Heat-bath dynamics of sequences of 4 letters with forbidden neighbours

Each site of an infinite chain holds one of a, b, c, d. There may be no string cd, dc or dd. A configuration's weight has a factor 2 for each b. At rate 1 each site is redrawn given all the others. Bound the generator's gap Δ in equilibrium.

All bounds are rounded outwards (lower ones down, upper ones up). The percentage width comes from the printed bounds, as does the percentage after “at least”, which is rounded down.

Minus the generator is H = Σhᵢ, with projectors hᵢ = 1 − (conditional average over site i). In each context, with a dot for that site, the odds of a:b:c:d are
1:2:1:1 in a·a a·b b·a b·b
1:2:1:0 in a·c b·c c·a c·b c·c
1:2:0:0 in a·d b·d c·d d·a d·b d·c d·d
The moves connect all fillings of 2 or more sites, so only constants are invariant.

Path coupling gives Δ ≥ κ if a one-site difference between two copies always heals faster, by κ, than it spreads. The same update rule extends to forbidden configurations, so the copies may pass through those. The difference heals at rate 1, and spreads at the total variation by which it shifts a neighbour's law. When the site beyond is a, b, c, d, that is:
difference | either side | worst total
a/b | 0, 0, 0, 0 | 0
a/c | 1/5, 1/5, 0, 0 | 2/5
a/d | 2/5, 2/5, 1/4, 0 | 4/5
b/c | 1/5, 1/5, 0, 0 | 2/5
b/d | 2/5, 2/5, 1/4, 0 | 4/5
c/d | 1/4, 1/4, 1/4, 0 | 1/2
So κ = 1 − 4/5 = 1/5.

H² is H plus anticommutators, and only nearby ones can be negative. They obey {hᵢ,hⱼ} ≥ −c(hᵢ + hⱼ), with c the largest canonical correlation below 1 between the two sites, given the rest. The leading cases, one for each nonzero value:
context | joint weights | c²
a··a | [[1,2,1,1], [2,4,2,2], [1,2,1,0], [1,2,0,0]] | 400x² − 49x + 1 = 0, x = (49 + 3√89)/800
a··c | [[1,2,1,0], [2,4,2,0], [1,2,1,0], [1,2,0,0]] | 1/20
So c ≤ 0.311: H² ≥ (1 − 2c)H gives Δ ≥ 0.378.

The transfer matrix on a, b, c, d is [[1,2,1,1], [1,2,1,1], [1,2,1,0], [1,2,0,0]]. From x(x³ − 4x² − 3x + 3) = 0 its top eigenvalue is 4.517, with left vector (1, 2, 0.8530, 0.6641) and right (1, 1, 0.8530, 0.6641). Unrounded, these give P(aa) = 0.053, P(ab) = 0.106, P(ac) = 0.045, P(ad) = 0.035, P(ba) = 0.106, P(bb) = 0.212, P(bc) = 0.091, P(bd) = 0.071, P(ca) = 0.045, P(cb) = 0.091, P(cc) = 0.039, P(da) = 0.035, P(db) = 0.071.

Upper bounds. A test function Σₓe^(ikx)uₓ gives Δ ≤ f/S, its Dirichlet form over its variance, per site. Below, [w] is 1 where the string w occurs and 0 elsewhere. For u = [b] − [d] at k = π, f sums probability × rate × |change|² over one direction of each move that contributes: (d→a) 0.10581 × 1/5 × 1; (d→b) 0.10581 × 2/5 × 4; (d→c) 0.10581 × 1/5 × 1; a(b→a)a 0.023513 × 1/5 × 1; a(b→a)b 0.047027 × 1/5 × 1; a(b→a)c 0.020056 × 1/4 × 1; a(b→a)d 0.015616 × 1/3 × 1; a(c→b)a 0.011757 × 2/5 × 1; a(c→b)b 0.023513 × 2/5 × 1; a(c→b)c 0.010028 × 1/2 × 1; b(b→a)a 0.047027 × 1/5 × 1; b(b→a)b 0.094053 × 1/5 × 1; b(b→a)c 0.040112 × 1/4 × 1; b(b→a)d 0.031232 × 1/3 × 1; b(c→b)a 0.023513 × 2/5 × 1; b(c→b)b 0.047027 × 2/5 × 1; b(c→b)c 0.020056 × 1/2 × 1; c(b→a)a 0.020056 × 1/4 × 1; c(b→a)b 0.040112 × 1/4 × 1; c(b→a)c 0.017107 × 1/4 × 1; c(b→a)d 0.013320 × 1/3 × 1; c(c→b) 0.038638 × 1/2 × 1; d(b→a) 0.070540 × 1/3 × 1. S is the Fourier sum of the covariances at all distances, and both come from unrounded values. The best few distinct bounds from each length of string, with k the best multiple of π/2 or π/3 for each u:
u | mean | covariance at distance 0, 1, … | k | S | f | Δ ≤
[d] | 0.106 | 0.0946, −0.0112, 0.00436 | π | 0.128 | 0.0846 | 0.661
[a] − [d] | 0.134 | 0.328, −0.0354, 0.00952 | π | 0.424 | 0.307 | 0.725
[b] − [d] | 0.374 | 0.446, −0.0685, 0.0171 | π | 0.6282 | 0.4086 | 0.651
[c] − [d] | 0.0687 | 0.276, 0.0339, 0.00509 | 0 | 0.3549 | 0.2632 | 0.742
[bb] | 0.212 | 0.167, 0.0489, −0.00348 | π/3 | 0.218 | 0.287 | 1.32
[bd] | 0.0705 | 0.0656, −0.00498, 0.00194 | π | 0.0804 | 0.0799 | 0.994
Optimizing u on 2, 3, 4, 5 sites (9, 32, 108, 370 parameters, 0.8 s) gives Δ ≤ 0.5258, 0.518980, 0.518967, 0.518966 at k = π.

Lower bounds. Let εₘ be the least nonzero level of m consecutive terms with the worst fixed boundary. Terms more than 1 apart commute, so their products are ≥ 0, and ‖h‖ ≤ 1. Squaring the block and adding its translates, as Knabe did, then gives Δ ≥ (mεₘ − 1)/(m − 1). Gosset and Mozgunov's weights j(m + 1 − j) on the terms give (25/21)(ε₄ − 1/5) at m = 4. A semidefinite program also finds a γ for which H² − γH splits into positive m-term pieces and positive distant products, so Δ ≥ γ.
m | largest matrix | εₘ ≥ | that boundary | Knabe | Gosset–Mozgunov | unknowns in the program | γ | seconds
2 | 13 | 0.6891 | a…a | 0.3782 | 0.3782 | 46 | 0.405 | 0.1
3 | 45 | 0.6175 | a…a | 0.426 | 0.440 | 716 | 0.5117 | 0.5
4 | 153 | 0.5852 | a…a | 0.446 | 0.458 | 8971 | 0.518897 | 80

So 0.518897 ≤ Δ ≤ 0.518966, a width of 0.013% of the upper bound. The level ε₄ exceeds Δ by at least 12%.